Boundary terms in a cluster bound for the t–J model on a chain with four-rings, pentagons and four sites per cell at n = 1/4

Spin-½ electrons move on an infinite one-dimensional lattice with sites A, B, C and D in each cell, and the operators c are projected so that no site is doubly occupied. Each cell's bonds, with the far end's cell offset in brackets, are of three types:
  α: A–B, A–D, A–B(1), A–D(1)
  β: B–C, C–D
  γ: C–C(1)
Coordination numbers are 4 for A and C, and 3 for B and D.

  H = Σ_bonds [−t T_ij + J(S_i·S_j − (1/4) n_i n_j)],

with T_ij = Σ_σ (c†_iσ c_jσ + h.c.), n_i = n_i↑ + n_i↓ and S_i the spin at i. Here t = 1 and J = 0.3. There are n = 1/4 electrons per site, or 1 per cell, and e is the ground-state energy per site.

Take the cluster A0 B0 C0 A1 B1 C1 D1, with sites numbered 1 to 7 in that order. Sites are named by position, so B1 is site B of cell 1. Which equalities between the means of equivalent operators raise its lower bound on e most, starting from equal weights?

Bounds are rounded outwards (lower ones down, upper ones up). Gaps and percentages come from the printed numbers.

Averaging a ground state over the lattice's symmetries keeps its energy and gives equivalent terms equal means. The equivalent sites are B ~ D. So if a cluster operator h has the same total coefficient, for each type of term, as one cell of H − μ Σ n_i, then 4e − μ = ⟨h⟩, which is at least the lowest level λ of h over all sectors of particle number and Sᶻ. Each bound has its own best μ, and a cluster's means refer to a mixture of the lowest states of h with the right density. The cluster has the bonds α 12 15 17 45 47, β 23 56 67, γ 36. Equal weights give
  h = −0.8(T_12 + T_15 + T_17 + T_45 + T_47) − (2/3)(T_23 + T_56 + T_67) − T_36 + 0.24(S_1·S_2 + S_1·S_5 + S_1·S_7 + S_4·S_5 + S_4·S_7) − 0.06(n_1 n_2 + n_1 n_5 + n_1 n_7 + n_4 n_5 + n_4 n_7) + 0.2(S_2·S_3 + S_5·S_6 + S_6·S_7) − 0.05(n_2 n_3 + n_5 n_6 + n_6 n_7) + 0.3 S_3·S_6 − 0.075 n_3 n_6 − μ[0.5(n_1 + n_3 + n_4 + n_6) + (2/3)(n_2 + n_5 + n_7)],
and e ≥ −0.8075 at μ ≈ −2.69. The largest sector has 210 states. Some of the means that should agree are (uncertified)
  T_12 0.386, T_15 0.491, T_17 0.491, T_45 0.426, T_47 0.426;
  S_1·S_2 −0.011, S_1·S_5 −0.027, S_1·S_7 −0.027, S_4·S_5 −0.014, S_4·S_7 −0.014;
  n_1 n_2 0.014, n_1 n_5 0.036, n_1 n_7 0.036, n_4 n_5 0.019, n_4 n_7 0.019;
  T_23 0.337, T_56 0.462, T_67 0.462;
  S_2·S_3 −0.009, S_5·S_6 −0.038, S_6·S_7 −0.038;
  n_2 n_3 0.012, n_5 n_6 0.051, n_6 n_7 0.051;
  n_1 0.329, n_4 0.221;
  n_2 0.139, n_5 0.248, n_7 0.248;
  n_3 0.255, n_6 0.349.

Upper bounds come from trial states. Uncorrelated sites, filled at random, have energy −21/2560. A Fermi sea with one fixed spin direction on each site (a net spin of 0.12 per site) gives e ≤ −0.6039. Matrix-product states of bond dimension 16, 40 and 100 give e ≤ −0.6943, −0.6997 and −0.7007. A gap is the distance from a lower bound to −0.7007, relative to the energy −21/2560 + 0.7007 ≈ 0.6925 gained over the uncorrelated sites.

If operators F and G are equivalent in the lattice, a multiple of F − G may be added to h, and the best one forces ⟨F⟩ = ⟨G⟩. For the five types of operator whose means disagree most, among simple ones on up to three orbitals, imposing just the most violated relation gives
  T_56 − T_23, with mean 0.125: e ≥ −0.8044;
  n_5 − n_2, with mean 0.109: e ≥ −0.8028;
  n_1 − n_4, with mean 0.108: e ≥ −0.8047;
  T_15 − T_12, with mean 0.105: e ≥ −0.8049;
  n_6 − n_3, with mean 0.094: e ≥ −0.8051.
Each step below makes such trials and keeps the best, reoptimizing all coefficients. An arrow is a translation, and ~ another symmetry.
step | F | G | their sites | ⟨F⟩, ⟨G⟩ before | both after | lower bound | its rise as a share of the starting gap
1 | n_5 | n_2 | B1 → B0 | 0.248, 0.139 | 0.195 | −0.8028 | 4.4%
2 | n_1 T_67 | n_4 T_56 | A0 C1 D1 ~ A1 B1 C1 | 0.118, 0.050 | 0.079 | −0.7986 | 3.9%
3 | n_6 T_17 | n_3 T_12 | C1 A0 D1 ~ C0 A0 B0 | 0.125, 0.072 | 0.100 | −0.7963 | 2.2%
4 | n_1 | n_4 | A0 → A1 | 0.298, 0.240 | 0.272 | −0.7949 | 1.3%
5 | T_16 | T_13 | A0 C1 ~ A0 C0 | 0.435, 0.409 | 0.423 | −0.7944 | 0.5%
6 | T_47 | T_15 | A1 D1 ~ A0 B1 | 0.446, 0.419 | 0.429 | −0.7941 | 0.3%
7 | T_23 | T_56 | B0 C0 → B1 C1 | 0.437, 0.410 | 0.423 | −0.7937 | 0.4%
8 | n_1 T_56 | n_1 T_23 | A0 B1 C1 ~ A0 B0 C0 | 0.081, 0.068 | 0.075 | −0.7933 | 0.4%
9 | T_46 | T_13 | A1 C1 → A0 C0 | 0.437, 0.422 | 0.428 | −0.7931 | 0.2%
10 | T_47 | T_45 | A1 D1 ~ A1 B1 | 0.429, 0.423 | 0.426 | −0.7930 | 0.1%
11 | T_56 | T_67 | B1 C1 ~ C1 D1 | 0.425, 0.422 | 0.424 | −0.7930 | 0%

Steps 2, 3, 5, 8 and 9 bring in operators that h did not contain. Rounded to three decimals, the final certificate, at μ = −2.651, adds to h
  0.545(n_5 − n_2) + 0.235(n_1 T_67 − n_4 T_56) + 0.218(n_6 T_17 − n_3 T_12) + 0.259(n_1 − n_4) + 0.314(T_16 − T_13) + 0.039(T_47 − T_15) + 0.258(T_23 − T_56) + 0.332(n_1 T_56 − n_1 T_23) + 0.087(T_46 − T_13) + 0.116(T_47 − T_45) + 0.02(T_56 − T_67).
With 0, 1, 2, … electrons the lowest levels are about 0.00, −0.521, −0.521, 0.23, 1.60, 3.52, 6.10, 9.29. The proved minimum gives e ≥ [−0.5210 − 2.651]/4 = −0.7930.

Optimizing the weights of H's terms imposes 22 relations and gives −0.7931. Whole families, with S_ij = ½ c†_i σ c_j + h.c. (σ being the Pauli matrices), add to that:
family | more relations | lower bound | share of that gap closed
+ n_k T_ij | 47 | −0.7925 | 0.6%
+ S_k·S_ij | 47 | −0.7925 | 0.6%
+ T_ij | 4 | −0.7926 | 0.5%
+ n_i n_j | 4 | −0.7926 | 0.5%
+ S_i·S_j | 4 | −0.7926 | 0.5%
+ the families on up to two orbitals together | 12 | −0.7919 | 1.3%
The single families' largest mismatches at the optimized weights are n_2 T_36 0.081 against n_5 T_36 0.078; S_5·S_36 −0.058 against S_2·S_36 −0.061; T_46 0.434 against T_13 0.424; n_1 n_3 0.066 against n_4 n_6 0.061; S_4·S_6 −0.046 against S_1·S_3 −0.049.
The families n_k n_i n_j and n_k S_i·S_j, with 60 relations in all, gain next to nothing alone and have no row. The last row took 0.2 s from a warm start, and the eleven chosen relations reach 93% of its gain over their starting point.

The gap 0.0912 of the best bound splits among the terms of H by the difference of their uncertified means:
term | coefficient per site | mean in the bound | in the best trial state | part of the gap
T_ij on α bonds | −1 | 0.424 | 0.394 | 0.030
T_ij on γ bonds | −0.25 | 0.571 | 0.331 | 0.060
Seven smaller terms, not listed, make up 0.001.

Result: −0.7919 ≤ e ≤ −0.7007, a gap of 13%. The lower bound comes from adding the families on up to two orbitals together, by a separate certificate that is not shown. The best mean-field energy found, −0.6039, is too high by 0.0968 to 0.1880.